Weighted Anderson clusters for a spin-½ Heisenberg strip with four sites, one pentagon and one pendant spin per cell

Each cell n ∈ ℤ has spins aₙ, bₙ, cₙ and dₙ of length ½ (ħ = 1), and

H = Σₙ [−0.5 (aₙ·bₙ + bₙ·dₙ + dₙ·bₙ₊₁) + aₙ·aₙ₊₁ + bₙ·cₙ].

Bound the ground-state energy per cell, e, by sharing each coupling among its copies in a finite cluster, equally and then optimally.

Gaps come from the printed, rounded bounds.

If the translates of K add up to H, then e is at least K's lowest level. All bounds are verified and rounded outwards. On the consecutive sites d₁, a₂, b₂, c₂, d₂, a₃ (written d₁…a₃), equal shares give

K = −(1/2) (a₂·b₂ + b₂·d₂ + d₁·b₂) + a₂·a₃ + b₂·c₂.

The sectors of K begin at −1.521 for total spin 0 (5 multiplets), −1.6141 for 1 (9), −0.815 for 2 (5) and 0.125 for 3 (1). So e ≥ −1.615.

On a₁…a₃, equal shares give

K = −(1/4) (a₁·b₁ + a₂·b₂ + b₁·d₁ + b₂·d₂) + (1/2) (a₁·a₂ + a₂·a₃ + b₁·c₁ + b₂·c₂) − (1/2) d₁·b₂.

The sectors of K begin at −1.384 for total spin ½ (42 multiplets), −1.378 for 3/2 (48), −0.972 for 5/2 (27), −0.543 for 7/2 (8) and 0.125 for 9/2 (1). So e ≥ −1.384.

The lowest multiplet has ⟨a₁·b₁⟩ = 0.05 and ⟨a₂·b₂⟩ = 0.13; ⟨a₁·a₂⟩ = −0.500 and ⟨a₂·a₃⟩ = −0.489; ⟨b₁·c₁⟩ = −0.73 and ⟨b₂·c₂⟩ = −0.63; ⟨b₁·d₁⟩ = 0.07 and ⟨b₂·d₂⟩ = 0.19. To first order, moving part of a positive coupling to a copy with a higher mean, or of a negative coupling to a copy with a lower mean, raises the level, though the joint optimum need not follow this for every copy. Optimizing and rounding gives

K = −0.2 a₁·b₁ − 0.3 a₂·b₂ + 0.5 a₁·a₂ + 0.5 a₂·a₃ + 0.2 b₁·c₁ + 0.8 b₂·c₂ − 0.2 b₁·d₁ − 0.3 b₂·d₂ − 0.5 d₁·b₂.

The sectors of K begin at −1.3706 for total spin ½, −1.3707 for 3/2, −1.211 for 5/2, −0.575 for 7/2 and 0.125 for 9/2. So e ≥ −1.371.

Matrix-product states of bond dimension χ give e ≤ −1.108 (χ = 2), −1.284 (χ = 4), −1.299 (χ = 8), −1.301 (χ = 16) and −1.302 (χ = 32 to 48). For 12 of the 29 clusters tried, picked by their results, the table has the lower bound with equal shares, that level's total spin, and the bound with optimized shares. A gap is the distance to −1.302 as a fraction of |e| ≈ 1.302.

cluster | spins | states | equal shares | total spin | gap | optimized | gap | time
d₁…a₃ | 6 | 64 | −1.615 | 1 | 24% | −1.615 | 24% | 0.01 s
d₁…b₃ | 7 | 128 | −1.633 | 3/2 | 25% | −1.607 | 23% | 0.04 s
a₁…d₂ | 8 | 256 | −1.622 | 1 | 25% | −1.607 | 23% | 0.05 s
a₁…a₃ | 9 | 512 | −1.384 | ½ | 6.3% | −1.371 | 5.3% | 0.08 s
a₁…b₃ | 10 | 1024 | −1.415 | 2 | 8.7% | −1.370 | 5.2% | 0.2 s
b₁…c₃ | 10 | 1024 | −1.620 | 1 | 24% | −1.607 | 23% | 0.2 s
c₁…d₃ | 10 | 1024 | −1.605 | degenerate | 23% | −1.605 | 23% | 0.09 s
d₁…a₄ | 10 | 1024 | −1.370 | 2 | 5.2% | −1.366 | 4.9% | 0.1 s
d₁…b₄ | 11 | 2048 | −1.402 | 5/2 | 7.7% | −1.366 | 4.9% | 0.2 s
a₁…d₃ | 12 | 4096 | −1.380 | 2 | 6.0% | −1.364 | 4.8% | 0.3 s
a₁…a₄ | 13 | 8192 | −1.409 | 3/2 | 8.2% | −1.362 | 4.6% | 1 s
a₁…b₄ | 14 | 16384 | −1.420 | 2 | 9.1% | −1.361 | 4.5% | 6 s

So −1.361 ≤ e ≤ −1.302. The lower bound comes from the row a₁…b₄, by a separate certificate that is not printed. The cluster b₁…c₃, which cuts a₁·b₁, a₁·a₂, d₀·b₁ on the left and a₃·a₄, b₃·d₃ on the right, leaves an optimized gap of 0.305, which is 4.8 times the 0.064 of d₁…a₄, which cuts a₁·a₂, b₁·d₁ on the left and a₄·b₄, a₄·a₅, d₃·b₄ on the right. On d₁…b₄ optimizing gains 0.036. With the rest kept equal, reweighting aₙ·bₙ, bₙ·dₙ and dₙ·bₙ₊₁ alone recovers 99.5% of the unrounded gain; aₙ·aₙ₊₁ and bₙ·cₙ alone, 3% (separate gains need not add up).

On a₁…b₄, the rounded shares below, listed from left to right, prove e ≥ −1.362. This cluster's −1.361 in the table above uses the shares before rounding. At the optimum, some state of the lowest level gives all copies of a term one mean. The means are uncertified.

term | copies' means at equal shares | new shares | common mean at the optimum | trial state
aₙ·bₙ | 0.06, 0.06, 0.04, 0.10 | −0.04, −0.22, −0.21, −0.03 | 0.069 | 0.070
aₙ·aₙ₊₁ | −0.67, −0.26, −0.66 | 0.25, 0.5, 0.25 | −0.492 | −0.436
bₙ·cₙ | −0.72, −0.68, −0.69 | 0.02, 0.51, 0.47 | −0.682 | −0.683
bₙ·dₙ | 0.12, 0.15, 0.14 | −0.02, −0.27, −0.21 | 0.151 | 0.149
dₙ·bₙ₊₁ | 0.15, 0.15, 0.24 | −0.24, −0.26, 0 | 0.152 | 0.149

Periodic rings have the uncertified energies per cell −1.1281 for 3 cells (above [−1.361, −1.302]) and −1.3572 for 4 (inside).

With coupling J on aₙ·bₙ, bₙ·dₙ and dₙ·bₙ₊₁, the cluster a₁…a₃ has these rounded best shares. The upper bounds use χ ≤ 16.

J | equal-share bound | shares of aₙ·bₙ | aₙ·aₙ₊₁ | bₙ·cₙ | bₙ·dₙ | e ≥ | e ≤
−0.25 | −1.293 | −0.1, −0.15 | 0.5, 0.5 | 0.2, 0.8 | −0.1, −0.15 | −1.287 | −1.224
−0.75 | −1.498 | −0.28, −0.47 | 0.52, 0.48 | 0.22, 0.78 | −0.36, −0.39 | −1.481 | −1.403
−1 | −1.624 | −0.38, −0.62 | 0.52, 0.48 | 0.22, 0.78 | −0.54, −0.46 | −1.603 | −1.519
−1.5 | −1.899 | −0.55, −0.95 | 0.55, 0.45 | 0.25, 0.75 | −0.9, −0.6 | −1.872 | −1.776